Anharmonic zero-point energy of BrMgI

In dimensionless normal coordinates q ∈ ℝ⁴, without rotational and Coriolis terms, model BrMgI by H = Σωᵢ(pᵢ² + qᵢ²)/2 + V₃ + V₄ + 0.015Σqᵢ⁶, with pᵢ = −i∂ᵢ. In cm⁻¹, ω₁ = 490 (stretch), ω₂ = 164 (stretch), ω₃ = 88 (bend) and ω₄ = 88 (bend), and

V₃ = −4.7q₁³ − 29q₁²q₂ + 7.4(q₁q₃² + q₁q₄²) − 3.5q₂³ + 16(q₂q₃² + q₂q₄²),
V₄ = 0.83q₁⁴ + 1.5q₁²q₂² − 4.3(q₁²q₃² + q₁²q₄²) + 0.1q₂⁴ − 1.3(q₂²q₃² + q₂²q₄²) + 0.86(q₃⁴ + q₄⁴) + 1.7q₃²q₄².

These are the leading terms, rounded, of a fit to B3LYP/def2-TZVPP gradients, and the sextic wall is added by hand. Bound the lowest eigenvalue E. All claims are about this model, not about experiment.

Bounds, including any figure marked "at least", are rounded outwards (lower ones down, upper ones up), and the threshold for t is rounded up. Widths and percentages come from the printed numbers.

The wall is needed. Without it, the potential along q = t(0, −1, 1, 0) is 126t² − 12.5t³ − 0.34t⁴, negative beyond t = 8.24, so a wave packet moved out there has arbitrarily low energy.

The harmonic ground state has energy 415, plus ¾(0.83 + 0.1 + 1.72) + ¼(1.5 − 8.6 − 2.6 + 1.7) = −0.0125 from V₄ and 0.1125 from the wall. So E ≤ 415.1. At second order, V₃'s mean slopes lower this by 0.35²/980 + 3.75²/328 = 0.0430, and its three-quantum states by 0.6313 (0.1882 from q₂q₃²). The result, 414.4257, is no bound.

For polynomials Wᵢ(q), ‖(∂ᵢ + Wᵢ)ψ‖² ≥ 0 says that pᵢ² ≥ ∂ᵢWᵢ − Wᵢ². So E ≥ L if the potential plus Σωᵢ(∂ᵢWᵢ − Wᵢ²)/2 − L is a sum of squares. A semidefinite program finds W and Gram matrices of sizes 16, 8, 8 and 3, which are then made exact and checked. The slack is the distance from L to the best upper bound, 414.4128, relative to the 0.687 by which the harmonic state lies above that.

terms in Wᵢ | coefficients | L | slack | time
linear | 8 | 256.4 | 23000% | 100 ms
linear, and qᵢ², qᵢ³ | 14 | 380.7 | 4910% | 100 ms
any quadratic (without qᵢ³) | 22 | 332.5 | 11900% | 200 ms
cubic in qᵢ and one other mode | 42 | 414.339 | 11% | 200 ms
any cubic | 48 | 414.344 | 10% | 200 ms

Ritz's method gives E ≤ 415.051 with up to 2 quanta (15 states), 414.4160 with up to 4 quanta (70 states), 414.4131 with up to 6 quanta (210 states) and 414.4128 with up to 14 quanta (3060 states).

The last certificate's largest terms are

W₁ ≈ 0.9989q₁ − 0.0504q₁q₂ + 0.0112q₃² + 0.0112q₄² − 0.0096q₁²
W₂ ≈ 0.9997q₂ + 0.0481q₃² + 0.0481q₄² − 0.0474 − 0.026q₁²
W₃ ≈ 0.9981q₃ + 0.0917q₂q₃ + 0.0221q₁q₃ − 0.0171q₁²q₃ + 0.0076q₃³
W₄ ≈ 0.9981q₄ + 0.0917q₂q₄ + 0.0221q₁q₄ − 0.0171q₁²q₄ + 0.0076q₄³

To first order, 16q₂q₃² calls for 2·16/340 = 0.094 as the coefficient of q₂q₃ in W₃; the optimum has 0.092. The dual program is a relaxation: it minimizes the energy over moments of q that obey just these inequalities. The next table gives the fall in L when one Wᵢ alone is kept linear, and uncertified moments for linear W / cubic W / the best Ritz state.

mode | loss | ⟨q⟩ | ⟨q²⟩ | ⟨q⁴⟩
1 (490) | 64 | −0.061 / −0.001 / −0.001 | 0.775 / 0.503 / 0.503 | 53.43 / 0.74 / 0.76
2 (164) | 13 | −0.019 / 0.023 / 0.023 | 0.799 / 0.507 / 0.507 | 25.53 / 0.76 / 0.77
3 (88) | 0.30 | 0 | 0.955 / 0.500 / 0.500 | 44.26 / 0.74 / 0.75
4 (88) | 0.30 | 0 | 0.955 / 0.500 / 0.500 | 44.26 / 0.74 / 0.75

Of the first row's slack, the second row (one-mode terms) removes 79%, and the fourth (those and pairs of modes) 99.953%. For this model of BrMgI, 414.344 ≤ E ≤ 414.4128, a width of 0.017% of E. The harmonic value 415 is too high by at least 0.58, and the second-order one is too high by at least 0.012. With the wall raised from 0.015, the same methods give [414.49, 414.64] (width 0.15) at 0.045 and [414.96, 415.41] (width 0.45) at 0.15.

Gaps and ratios use the printed bounds unless stated. Intermediate decimals and uncertified values are each rounded from full precision. The final lower bound is the row 'any cubic', and needs its whole certificate, not just the terms printed.